Sturm sequences for a spin 2 with anisotropy in a tilted field

A spin 2 has H = D(Sᶻ)² + bSᶻ − 2hSˣ. Enclose the two lowest levels E₀ and E₁ for
  (a) D = 3, b = 4, h = 1
  (b) D = 1, b = 4, h = 2
  (c) D = −1, b = −3, h = 1
  (d) D = 3, b = −6, h = 1

Bounds are rounded outwards (lower ones down, upper ones up), and square roots are rounded up. Percentages come from the rounded numbers as printed, and are rounded up.

(a) In the states with Sᶻ = k − 2, for k = 0 to 4, H is tridiagonal, and the squared element from k to k + 1 is cₖ = h²(k + 1)(4 − k). The diagonal is d = (4, −1, 0, 7, 20), and c = (4, 6, 6, 4). With √c ≤ (2, 2.5, 2.5, 2), Gershgorin gives E₀ ≥ −5.5. Gaussian elimination writes H − E as a sum of squares, weighted by the pivots q₀ = d₀ − E and qₖ₊₁ = dₖ₊₁ − E − cₖ/qₖ. By Sylvester's law of inertia, as many are negative as there are levels below E. They are exact fractions, shown rounded:
E | pivots (rounded) | levels below E
−3.6 | 7.60, 2.07, 0.71, 2.11, 21.70 | 0
−3.5 | 7.50, 1.97, 0.45, −2.86, 24.90 | 1
0.8 | 3.20, −3.05, 1.17, 1.06, 15.42 | 1
0.9 | 3.10, −3.19, 0.98, −0.02, 239.41 | 2
So −3.6 < E₀ < −3.5 and 0.8 < E₁ < 0.9. E₁ − E₀ is 4.4 to within 2.3%.

(b) The diagonal is d = (−4, −3, 0, 5, 12), and c = (16, 24, 24, 16). With √c ≤ (4, 4.9, 4.9, 4), Gershgorin gives E₀ ≥ −11.9.
E | pivots (rounded) | levels below E
−9.3 | 5.30, 3.28, 1.99, 2.21, 14.07 | 0
−9.2 | 5.20, 3.12, 1.52, −1.64, 30.96 | 1
−3.7 | −0.30, 54.03, 3.26, 1.33, 3.66 | 1
−3.6 | −0.40, 40.60, 3.01, 0.62, −10.06 | 2
So −9.3 < E₀ < −9.2 and −3.7 < E₁ < −3.6. E₁ − E₀ is 5.6 to within 1.8%.

(c) The diagonal is d = (2, 2, 0, −4, −10), and c = (4, 6, 6, 4). With √c ≤ (2, 2.5, 2.5, 2), Gershgorin gives E₀ ≥ −12.
E | pivots (rounded) | levels below E
−10.7 | 12.70, 12.39, 10.22, 6.11, 0.05 | 0
−10.6 | 12.60, 12.28, 10.11, 6.01, −0.07 | 1
−4.8 | 6.80, 6.21, 3.83, −0.76, 0.03 | 1
−4.7 | 6.70, 6.10, 3.72, −0.91, −0.92 | 2
So −10.7 < E₀ < −10.6 and −4.8 < E₁ < −4.7. E₁ − E₀ is 5.9 to within 1.7%.

(d) The diagonal is d = (24, 9, 0, −3, 0), and c = (4, 6, 6, 4). With √c ≤ (2, 2.5, 2.5, 2), Gershgorin gives E₀ ≥ −7.5.
E | pivots (rounded) | levels below E
−5.1 | 29.10, 13.96, 4.67, 0.82, 0.19 | 0
−5 | 29.00, 13.86, 4.57, 0.69, −0.83 | 1
−0.3 | 24.30, 9.14, −0.36, 14.12, 0.02 | 1
−0.2 | 24.20, 9.03, −0.46, 10.13, −0.19 | 2
So −5.1 < E₀ < −5 and −0.3 < E₁ < −0.2. E₁ − E₀ is 4.8 to within 2.1%.